Landau levels with both Rashba and Dresselhaus coupling

An electron in the continuum plane has H = ½π² + 0.4(σ_xπ_y − σ_yπ_x) + ½(σ_xπ_x − σ_yπ_y) + σ_z, with π = p + (−y, x) for a field B = 2, Pauli matrices σ and ħ = m = e = 1. With n the Landau index, the parity (−1)ⁿσ_z is conserved. Enclose E, the lowest Landau level of parity +1.

Bounds, including intermediate ones, are rounded outwards (lower ones down, upper ones up). Relative gaps come from the printed numbers.

The state (n, σ_z) has energy 2(n + ½) + σ_z. The Rashba term joins (n, ↑) to (n + 1, ↓), with the squared element 2·2·0.4²(n + 1) = 0.64(n + 1). The Dresselhaus term joins (n, ↓) to (n + 1, ↑), with (n + 1). The sector is a chain with energies aᵢ and bonds bᵢ from i to i + 1:
i | n, spin | aᵢ | bᵢ²
0 | 0, ↑ | 2 | 0.64
1 | 1, ↓ | 2 | 2
2 | 2, ↑ | 6 | 1.92
3 | 3, ↓ | 6 | 4
4 | 4, ↑ | 10 | 3.2
5 | 5, ↓ | 10 | 6
6 | 6, ↑ | 14 | 4.48
7 | 7, ↓ | 14 | 8

Completing the square on the lowering operator leaves 1 + 1 − 0.32 = 1.68 for ↑ and 1 − 1 − 0.5 = −0.5 for ↓, so H ≥ −0.5.

Cutting the chain gives upper bounds. For lower bounds, Cauchy–Schwarz trades each bond b of the tail for shifts −w and −b²/w of its two sites. If the tail then stays above ε, there are at most as many levels below ε as negative pivots dᵢ = aᵢ − ε − bᵢ²/dᵢ₊₁.

Keep 3 sites, with w alternating between 0.43 and 0.5 from b₂ on. Site 3 becomes 6 − 0.5 − 1.92/0.43 ≥ 1.034, and site 4 becomes 10 − 0.43 − 4/0.5 ≥ 1.570. Every two sites these rise by 1.0 and 0. At ε = 0.954:
  d₂ = 5.046 − 0.43 ≈ 4.616
  d₁ = 1.046 − 2/4.616 ≈ 0.61272
  d₀ = 1.046 − 0.64/0.61272 ≈ 0.0015
With no negative pivots, E ≥ 0.954. The plain cut at ε = 0.977 has
  d₂ = 5.023
  d₁ = 1.023 − 2/5.023 ≈ 0.62483
  d₀ = 1.023 − 0.64/0.62483 ≈ −0.0013
With one negative pivot, E ≤ 0.977.

Keep 6 sites, with w alternating between 0.5 and 0.36 from b₅ on. Site 6 becomes 14 − 0.36 − 6/0.5 ≥ 1.6400000, and site 7 becomes 14 − 0.5 − 4.48/0.36 ≥ 1.0555555. Every two sites these rise by 0 and 0.44. At ε = 0.9551375:
  d₅ = 9.0448625 − 0.5 ≈ 8.544863
  d₄ = 9.0448625 − 3.2/8.544863 ≈ 8.6703685
  d₃ = 5.0448625 − 4/8.6703685 ≈ 4.58352109
  d₂ = 5.0448625 − 1.92/4.58352109 ≈ 4.625970569
  d₁ = 1.0448625 − 2/4.625970569 ≈ 0.6125207957
  d₀ = 1.0448625 − 0.64/0.6125207957 ≈ 0.000000016
With no negative pivots, E ≥ 0.9551375. The plain cut at ε = 0.9551431 has
  d₅ = 9.0448569
  d₄ = 9.0448569 − 3.2/9.0448569 ≈ 8.69106468
  d₃ = 5.0448569 − 4/8.69106468 ≈ 4.584614093
  d₂ = 5.0448569 − 1.92/4.584614093 ≈ 4.626064836
  d₁ = 1.0448569 − 2/4.626064836 ≈ 0.612524006
  d₀ = 1.0448569 − 0.64/0.612524006 ≈ −0.00000011
With one negative pivot, E ≤ 0.9551431.

In exact arithmetic, with gaps relative to the cyclotron energy 2:
sites | first w | lower | upper | relative gap | seconds
1 | 1.1 | 0.8 | 2.1 | 0.65 | 0.03
2 | 0.5 | 0.91 | 1.21 | 0.15 | 0.03
3 | 0.43 | 0.954 | 0.977 | 0.012 | 0.04
4 | 0.5 | 0.9549 | 0.9573 | 0.0012 | 0.03
5 | 0.38 | 0.955136 | 0.955234 | 4.9e-5 | 0.04
6 | 0.5 | 0.9551375 | 0.9551431 | 2.8e-6 | 0.04
8 | 0.5 | 0.9551378242 | 0.9551378302 | 3.0e-9 | 0.04

The eigenstate's weights on sites 0 to 5 are about 0.3471, 0.5922, 0.0553, 0.0051, 2.7e-4 and 1.2e-5 (uncertified). The unrounded weights of all sites give ⟨σ_z⟩ ≈ −0.194.

The first three levels of each parity:
parity | level | lower | upper
+1 | 1 | 0.95513 | 0.95514
+1 | 2 | 2.52043 | 2.52044
+1 | 3 | 4.42180 | 4.42181
−1 | 1 | −0.25481 | −0.25480
−1 | 2 | 2.64141 | 2.64142
−1 | 3 | 4.79477 | 4.79478
The ground level has parity −1, and the first gap lies between 1.20993 and 1.20995, against 2 without spin–orbit coupling.